The transverse-field Ising model on an 8-site fragment of the triangular lattice, at Γ = 0.5

With Pauli matrices on 8 sites, H = C − Γ Σ Xᵢ and C = Σ J ZᵢZⱼ over 9 bonds:
J = 2 on 1–2, 6–7, 6–8
J = 1 on 2–3, 4–5, 4–6, 5–6, 7–8
J = −1 on 3–4
Bound the lowest energy E₀.

Bounds are rounded outwards (lower ones down, upper ones up), and the values g(b) are rounded down before they are summed. Errors come from the printed bounds.

C is least, −8, in 6 configurations, such as {2,6} down, which frustrates 4–5, 7–8. So −8 − 8×0.5 = −12 ≤ E₀ ≤ −8. Give each site half of its bonds' energy, of size at most ½Σ|J|. Xᵢ anticommutes with that, so E₀ ≥ −3×√(0.5² + 1²) − 4×√(0.5² + 1.5²) − √(0.5² + 3²) ≥ −12.721. That ignores frustration. Sharing out only 0.3C, and bounding the rest by C's minimum, E₀ ≥ −0.7×8 − 3×√(0.5² + 0.3²) − 4×√(0.5² + 0.45²) − √(0.5² + 0.9²) ≥ −11.070.

No off-diagonal element is positive, so E₀ ≥ min Hψ/ψ over configurations, for any ψ > 0 (Barta). Take ψ = r^(C/2) with r = 0.64. If flipping site i raises C by 2bᵢ, then Hψ/ψ = Σ g(bᵢ) with g(b) = −b/2 − 0.5×0.64ᵇ, which is at least −3.035 at b = 6, −2.084 at 4, −1.632 at 3, −1.205 at 2, −0.82 at 1, −0.5 at 0, −0.282 at −1, −0.221 at −2, −0.408 at −3, −0.981 at −4, −4.276 at −6. The worst configuration at each value of C:
C | configurations | down spins of the worst | Hψ/ψ
−8 | 6 | {2,6} | g(6) + g(3) + 2g(2) + 3g(1) + g(0) ≥ −10.037
−6 | 24 | {1,3,6} | g(6) + g(3) + g(2) + 2g(1) + 2g(0) + g(−1) ≥ −8.794
−4 | 38 | {1,2,6} | g(6) + g(2) + 3g(1) + g(0) + g(−1) + g(−2) ≥ −7.703
−2 | 44 | {6} | g(6) + 3g(1) + 2g(0) + g(−2) + g(−3) ≥ −7.124
0 | 48 | {1,3,4} | 2g(3) + 2g(2) + g(0) + 2g(−3) + g(−4) ≥ −7.971
2 | 36 | {1,3,5} | g(3) + 2g(2) + g(0) + g(−1) + 2g(−3) + g(−4) ≥ −6.621
4 | 24 | {2} | g(3) + 2g(2) + g(−1) + g(−2) + 2g(−3) + g(−6) ≥ −9.637
6 | 20 | {1,3} | g(3) + g(2) + g(0) + g(−2) + 3g(−3) + g(−6) ≥ −9.058
8 | 10 | {2,3} | g(2) + g(1) + 2g(−2) + 3g(−3) + g(−6) ≥ −7.967
10 | 4 | {} | g(0) + g(−1) + 2g(−2) + 3g(−3) + g(−6) ≥ −6.724
12 | 2 | {1,2,3} | 3g(−2) + 4g(−3) + g(−6) ≥ −6.571
So Barta's bound is E₀ ≥ −10.037.

The eigenvector certifies −9.02882 ≤ E₀ ≤ −9.02881. It has mean X ≈ 0.40, and weight ≈ 0.81 on the 6 minima of C. Optimized Barta and Rayleigh bounds, with sizes counted after symmetry, and errors from that upper end relative to the 1.02881 that it gains below −8:
  log ψ ∝ C (1 parameter): −10.020 (96.3%) and −8.746 (27%)
  a weight per bond (8 parameters): −9.301 (26%) and −8.875 (15%)
  + ZᵢZⱼ at distance 2 (14 parameters): −9.132 (10%) and −8.977 (5.0%)
  + all ZᵢZⱼ (22 parameters): −9.094 (6.3%) and −9.011 (1.7%)
  + any function of each bᵢ (26 parameters, 0.1 s): −9.064 (3.4%) and −9.016 (1.2%)
Minimizing ⟨H⟩ subject only to ⟨O†O⟩ ≥ 0 needs no enumeration. It gives −9.393 (35%; 73 moments) with O spanned by 1 and single Paulis, −9.248 (21%; 133 moments) with bond ZZ too and −9.040 (1.1%; 634 moments, 0.2 s) with all bond strings.

The two simple lower bounds at other fields, each retuned, with wC shared out among the sites and the rest bounded by C's minimum:
Γ | w | anticommutation ≥ | r | Barta ≥ | E₀ ≤
0.25 | 0.15 | −9.54 | 0.56 | −8.88 | −8.38
1 | 0.55 | −14.14 | 0.726 | −12.77 | −11.25
3 | 1 | −27.15 | 0.864 | −26.44 | −25.31
10 | 1 | −81.04 | 0.9525 | −80.85 | −80.43